Error bounds on the quadrupole moment Θ_zz of ClBO

ClBO is linear, in the order Cl–B–O along z. It has Cl–B = 1.69 Å and B–O = 1.21 Å. Ĥ is the Coulomb Hamiltonian of 16 electrons (14 more are frozen) in 11 orbitals: 6σ² 7σ² 8σ² 9σ² 2π⁴ 3π⁴ of Hartree–Fock (RHF) in cc-pVDZ, and the lowest 3 of the 4 virtual combinations closest to the STO-3G space. Its rounded integrals define a finite-basis problem, not the continuum one. Energies are in mEh, with totals counted from E(RHF) = −559.139 Eh. The Fock levels are 6σ −1334 (72% on O), 7σ −1180 (84% on Cl), 8σ −679 (64% on Cl), 9σ −624 (78% on O), 2π −567 (56% on Cl), 3π −496 (54% on O), 4π 287 (72% on B) and 10σ 306 (62% on B). Percentages are uncertified weights of orbitals on atoms and, below, of vectors in excitations i → a of the RHF determinant (only the largest are listed).

ψ is the lowest of 2377 ¹A₁ states (in C₂v), and A is the quadrupole moment Θ_zz, ½Σq(3z² − r²) over all charges q, about the centre of nuclear charge (in ea₀²). Operators are projected on these states. Enclose ⟨A⟩ in ψ from the means E, a and standard deviations σ, Δ of Ĥ, A in trial states φ: the normalized Møller–Plesset wavefunctions through a given order. A sharp floor under the second level may be used. Bounds are rounded outwards. Widths are taken from the printed bounds; other table entries, intermediate steps and diagnostics use unrounded values.

As an exception, ratios quoted in the text come from the printed numbers. Bounds on sin θ are rounded up, and the worst-case cos θ down.

The one-electron matrix of A has the rounded eigenvalues −16.84, −11.68 (×2), −8.55, −7, −3.26 (×2), −1.31, −0.57 (×2), 0.14, and the nuclei and frozen electrons add 105.08. Filling the unrounded ones from either end with 8 pairs gives A₋ = −22.1 ≤ A ≤ A₊ = 56.3. Shell by shell, RHF gives 105.085 (nuclei and frozen electrons) − 2×9.490 (6σ) − 2×2.800 (7σ) − 2×6.132 (8σ) − 2×12.695 (9σ) − 4×4.319 (2π) − 4×7.636 (3π) ≈ −4.97. The determinant's Δ² = 4×3.31² (2π → 4π) + 4×3.09² (3π → 4π) + 2×3.07² (8σ → 10σ) + 2×1.12² (9σ → 10σ) + 2×0.910² (7σ → 10σ) + … ≈ 10.3², and its σ² = 337² is 26% 3π² → 4π², 16% 2π 3π → 4π² and 14% 2π² → 4π². The second ¹A₁ level (78% 3π → 4π), rounded down, is β = 300. A verified Cholesky factorization of Ĥ − β plus a rank-one term proves that only ψ lies below it (this step needs the whole matrix, and is not timed below).

Write ψ = φ cos θ + χ sin θ, with χ ⊥ φ. Any admixture of levels above β adds to the spread of φ's energy, so (Temple, Eckart) tan θ ≤ σ/(β − E), which for order 1 is 158.4/(300 + 65.7): at worst, sin θ = 0.3975 and cos θ = 0.9176. If B ⪰ 0 has mean b in φ, Cauchy–Schwarz gives ⟨B⟩ ≥ ⟨ψ|B|φ⟩²/b ≥ (b cos θ − Δ sin θ)²/b for a positive bracket (Weinhold). Here a = −4.63 and Δ = 8.750. For B = A + 22.1 the bracket is 17.47×0.9176 − 8.750×0.3975 = 12.55, so ⟨A⟩ ≥ −22.1 + 12.55²/17.47 ≈ −13.1. For B = 56.3 − A the bracket is 60.93×0.9176 − 8.750×0.3975 = 52.43, so ⟨A⟩ ≤ 56.3 − 52.43²/60.93 ≈ 11.2.

The same steps for each trial state, with the milliseconds taken to find it, give:
φ | dimension | ms | E | σ | a | Δ | sin θ ≤ | lower | upper
RHF | 1 | <0.1 | 0.0 | 337 | −4.97 | 10.3 | 0.747 | −21.3 | 38.5
order 1 | 97 | 5 | −65.7 | 158 | −4.63 | 8.75 | 0.398 | −13.1 | 11.2
order 2 | 1281 | 10 | −74.6 | 96.9 | −3.68 | 8.64 | 0.251 | −8.8 | 4.2
order 3 | 2377 | 15 | −76.2 | 75.4 | −3.79 | 8.41 | 0.197 | −7.6 | 1.8
order 4 | 2377 | 19 | −76.7 | 64.2 | −3.62 | 8.47 | 0.169 | −6.9 | 0.9
order 6 | 2377 | 28 | −77.0 | 55.0 | −3.65 | 8.44 | 0.145 | −6.4 | 0.0
order 8 | 2377 | 37 | −77.1 | 52.0 | −3.66 | 8.44 | 0.137 | −6.3 | −0.2

Every interval contains the RHF value, −4.97, so the direction of the correlation shift is not decided. ⟨A⟩ is negative, as order 8 is the first to prove. The width at order 8 is 4.8 times 1.28, the distance from RHF's −4.97 to the uncertified true −3.69.

Diagonalization (uncertified) gives E₀ = −77.46 and ⟨A⟩ = −3.688, and locates the slack. For some of the trial states, the table compares the bound on sin θ that an exact E₀ would allow with the true value, and then shows what the error χ is made of and how much it changes ⟨A⟩:
φ | E − E₀ | Eckart's √((E − E₀)/(β − E₀)) | true sin θ | χ | unsigned cosine of χ and (A − a)φ | linear term, sin 2θ ⟨χ, Aφ⟩ | ⟨A⟩ − a
order 1 | 12 | 0.18 | 0.095 | 42% singles | 0.57 | 0.94 | 0.95
order 2 | 2.9 | 0.088 | 0.038 | 68% doubles | 0.047 | −0.031 | −0.011
order 3 | 1.3 | 0.058 | 0.021 | 32% triples | 0.27 | 0.095 | 0.10
order 4 | 0.78 | 0.046 | 0.014 | 28% doubles | 0.30 | −0.071 | −0.065
order 6 | 0.49 | 0.037 | 0.0097 | 30% triples | 0.24 | −0.040 | −0.036

At order 2, the bound on sin θ is 6.6 times the truth: it allows for an error only 377 above E₀, while the root-mean-square excitation is 2560. For order 2, (A − a)φ is 93% singles and χ mainly doubles, and taking the two as parallel overstates the linear term 21-fold.

With order 8's sin θ ≤ 0.137, other observables are bounded too:
observable | range | RHF | a | Δ | lower | upper
dipole moment μ_z, Σqz over all charges q, about the centre of nuclear charge (in D) | [−53.4, 37.4] | −2.8 | −2.3 | 6.26 | −5.0 | 0.1
occupation of 4π, the number of electrons in that shell | [0, 4] | 0 | 0.09 | 0.409 | 0.01 | 0.28

Varying Cl–B, with new orbitals, order 8 gives:
Cl–B | β − E | σ | sin θ ≤ | range | a | Δ | lower | upper
1.50 Å | 388 | 28.1 | 0.0723 | [−21.3, 50.6] | −3.6 | 7.75 | −4.9 | −2.2
1.69 Å | 377 | 52.0 | 0.137 | [−22.1, 56.3] | −3.7 | 8.44 | −6.3 | −0.2
2.00 Å | 366 | 118 | 0.307 | [−23.8, 65.6] | −3.6 | 9.62 | −10.7 | 8.4
2.30 Å | 334 | 204 | 0.522 | [−27, 75] | −3 | 10.9 | −19 | 28
2.70 Å | 262 | 329 | 0.783 | [−31, 86] | −3 | 12.8 | −29 | 63